CH₃ torsion in 2-chloro-6-methylpyridine: the A–E splitting

The CH₃ group of 2-chloro-6-methylpyridine (SMILES Cc1cccc(Cl)n1) turns about its C–C bond. In cm⁻¹, on 2π-periodic functions,

H = −5.34 d²/dφ² + V, V = 124(1 − cos 3φ)/2 − 9(1 − cos 6φ)/2.

V was fitted to MP2/def2-TZVP energies along a relaxed scan, and F = 5.34 comes from the reduced moment of inertia; the rounded numbers define H.

H mixes the waves exp(imφ) only within a class of m modulo 3. Let E_A and E_E be the lowest levels for m ≡ 0 and m ≡ 1, and bound δ = E_E − E_A. All claims are about this model, not about experiment.

Bounds, including derived ones, are rounded outwards (lower ones down, upper ones up). Widths, ratios and the difference of two Ritz values come from the printed numbers.

With c = cos 3φ, V = 53 − 62c + 9c² ≥ 0. The positive function exp(bc) has local energy Hψ/ψ = V + 48.06(bc − b²(1 − c²)). At b = 0.6 that is 35.6984 − 33.164c + 26.3016c², least at c = 0.630, so by Barta's inequality both levels are at least 25.24.

In plane waves the diagonal is 5.34m² + 57.5, and m is coupled to m ± 3 by −31 and to m ± 6 by 2.25. For E_E keep the 3 waves m = −2, 1, 4, whose diagonal entries are 78.86, 62.84, 142.94. The lowest eigenvector of this block is about (0.544, 0.810, 0.219), and gives E_E ≤ 33.65.

Since V ≥ 0 and E_E ≤ 33.7, on the omitted waves H − E_E is at least the diagonal matrix 5.34m² − 33.7, which is 99.8 at m = −5, 227.96 at m = 7, 308.06 at m = −8 and 500.3 at m = 10, and larger beyond. Eliminating them (a Schur complement) therefore takes at most Σₘ H_am H_mb/(5.34m² − 33.7) from the block, as a matrix in a and b. The corners lose 31²/99.8 + 2.25²/308.06 = 9.6457 at m = −2 and 31²/227.96 + 2.25²/500.3 = 4.2258 at m = 4; the off-diagonal entries beside them lose −0.699 and −0.306, and the diagonal loses 0.0729 at m = 1. With 30.98 subtracted from its diagonal, the lowered block has the positive pivots 38.23, 7.773, 0.072. So E_E ≥ 30.98.

Keeping more waves of least |m| in each class gives:

waves | E_A | E_E | δ | width/final δ | time
1 | ≤ 57.5 | ≤ 62.9 | no bound | – | 2 ms
3 | [31.03, 32.12] | [30.98, 33.65] | [−1.2, 2.7] | 5.7 | 9 ms
5 | [31.3326, 31.3340] | [32.015, 32.027] | [0.681, 0.695] | 0.020 | 20 ms
7 | [31.332787, 31.332799] | [32.016930, 32.016941] | [0.684131, 0.684154] | 3.4×10⁻⁵ | 30 ms

With 1 wave the omitted floor, 48.06 at |m| = 3, is not above the rounded upper bound 57.5, so E_A has no Schur bound. Barta's bound misses E_A by 6.1, or 8.9 times δ, and the Schur bound overtakes it with 3 waves. The two levels' brackets separate with 5 waves. The difference of two Ritz values is no bound: with 3 waves it is 1.5. For 2-chloro-6-methylpyridine the splitting is 20.509 to 20.511 GHz, 0.128 of the free rotor's value 5.34 cm⁻¹.

Changing one thing at a time:

change | waves | E_A | δ | lower end/0.684131
CD₃ (F = 2.71) | 9 | [22.941, 22.942] | [0.05057, 0.05058] | 0.0739
CT₃ (F = 1.83) | 11 | [18.958, 18.959] | [0.007181, 0.007182] | 0.0105
cos 6φ term dropped | 9 | [34.848, 34.849] | [0.635469, 0.635470] | 0.929
coefficient 124 lowered to 110 | 7 | [28.819, 28.820] | [0.8895, 0.8896] | 1.30
coefficient 124 raised to 140 | 7 | [33.997, 33.998] | [0.5108, 0.5109] | 0.747

Without the term in cos 6φ H is Mathieu's operator with q = 124/48.06 ≈ 2.58011. The deep-well formula 288.36·√(2/π)·q^(3/4)·exp(−4√q) gives 0.7590, which is 1.19 times the certified 0.635469.

Gaps and ratios use the printed bounds unless stated. Intermediate decimals and uncertified values are each rounded from full precision. The final splitting is the row with 7 waves.